A sum of squares for two coupled anharmonic coordinates

(a) A particle in two dimensions has H = −∇² + V with V = 9x²y² + 4y⁴ + x² + 4y² (ħ²/2m = 1). E₀ is its lowest energy. Enclose E₀ between a sum of squares and a Gaussian.
(b) As in (a), with V = 9x²y² + 4y⁴ + 2x² + 4y².
(c) As in (a), with V = 9x²y² + 4y⁴ + 9x² + 4y².

Bounds are rounded outwards (lower ones down, upper ones up). Gaps and percentages come from the rounded numbers as printed.

(a) For any real vector field W, H = ΣAᵢ†Aᵢ + U with Aᵢ = ∂ᵢ + Wᵢ and U = V + div W − |W|². So E₀ ≥ min U.

W = (x, y) has div W = 2 and |W|² = x² + y², so
  U = 9x²y² + 4y⁴ + 3y² + 2
and E₀ ≥ 2.

W = (x, 5y/2) has div W = 7/2 and |W|² = x² + 25y²/4, so
  U = 9x²y² + 4y⁴ − 9y²/4 + 7/2
    = 4(y² − 9/32)² + 9x²y² + 815/256
and E₀ ≥ 815/256 > 3.183.

Upper bound. Let ψ² be Gaussian with variances (α, β) and mean 0, so that its kinetic energy is 1/(4α) + 1/(4β). Here ⟨V⟩ = 9αβ + 12β² + α + 4β. With α = 1/3 and β = 1/6, E₀ ≤ (3/4 + 3/2) + (1/2 + 1/3 + 1/3 + 2/3) = 49/12 < 4.084.

So 3.183 ≤ E₀ ≤ 4.084, a gap of 22% of the zero-point energy. Numerically (uncertified) E₀ ≈ 4.0295. On the same scale the lower bounds 2.000 and 3.183 miss it by 50% and 21%, and the upper by 1.4%.

(b) W = (7x/5, 7y/5) has div W = 14/5 and |W|² = 49x²/25 + 49y²/25, so
  U = 9x²y² + 4y⁴ + x²/25 + 51y²/25 + 14/5
    = 4(y² − 3/25)² + 9x²y² + x²/25 + 3y² + 1714/625
and E₀ ≥ 1714/625 > 2.742.

W = (7x/5, 12y/5) has div W = 19/5 and |W|² = 49x²/25 + 144y²/25, so
  U = 9x²y² + 4y⁴ + x²/25 − 44y²/25 + 19/5
    = 4(y² − 11/50)² + 9x²y² + x²/25 + 2254/625
and E₀ ≥ 2254/625 > 3.606.

Upper bound. Here ⟨V⟩ = 9αβ + 12β² + 2α + 4β. With α = 1/4 and β = 1/6, E₀ ≤ (1 + 3/2) + (3/8 + 1/3 + 1/2 + 2/3) = 35/8 = 4.375.

So 3.606 ≤ E₀ ≤ 4.375, a gap of 18% of the zero-point energy. Numerically (uncertified) E₀ ≈ 4.3334. On the same scale the lower bounds 2.742 and 3.606 miss it by 37% and 17%, and the upper by 0.96%.

(c) W = (5x/2, 5y/2) has div W = 5 and |W|² = 25x²/4 + 25y²/4, so
  U = 9x²y² + 4y⁴ + 11x²/4 − 9y²/4 + 5
    = 4(y² − 9/32)² + 9x²y² + 11x²/4 + 1199/256
and E₀ ≥ 1199/256 > 4.68.

W = (3x, 5y/2) has div W = 11/2 and |W|² = 9x² + 25y²/4, so
  U = 9x²y² + 4y⁴ − 9y²/4 + 11/2
    = 4(y² − 9/32)² + 9x²y² + 1327/256
and E₀ ≥ 1327/256 > 5.18.

Upper bound. Here ⟨V⟩ = 9αβ + 12β² + 9α + 4β. With α = 1/6 and β = 1/6, E₀ ≤ (3/2 + 3/2) + (1/4 + 1/3 + 3/2 + 2/3) = 23/4 = 5.75.

So 5.18 ≤ E₀ ≤ 5.75, a gap of 10% of the zero-point energy. Numerically (uncertified) E₀ ≈ 5.724. On the same scale the lower bounds 4.68 and 5.18 miss it by 18% and 9.5%, and the upper by 0.45%.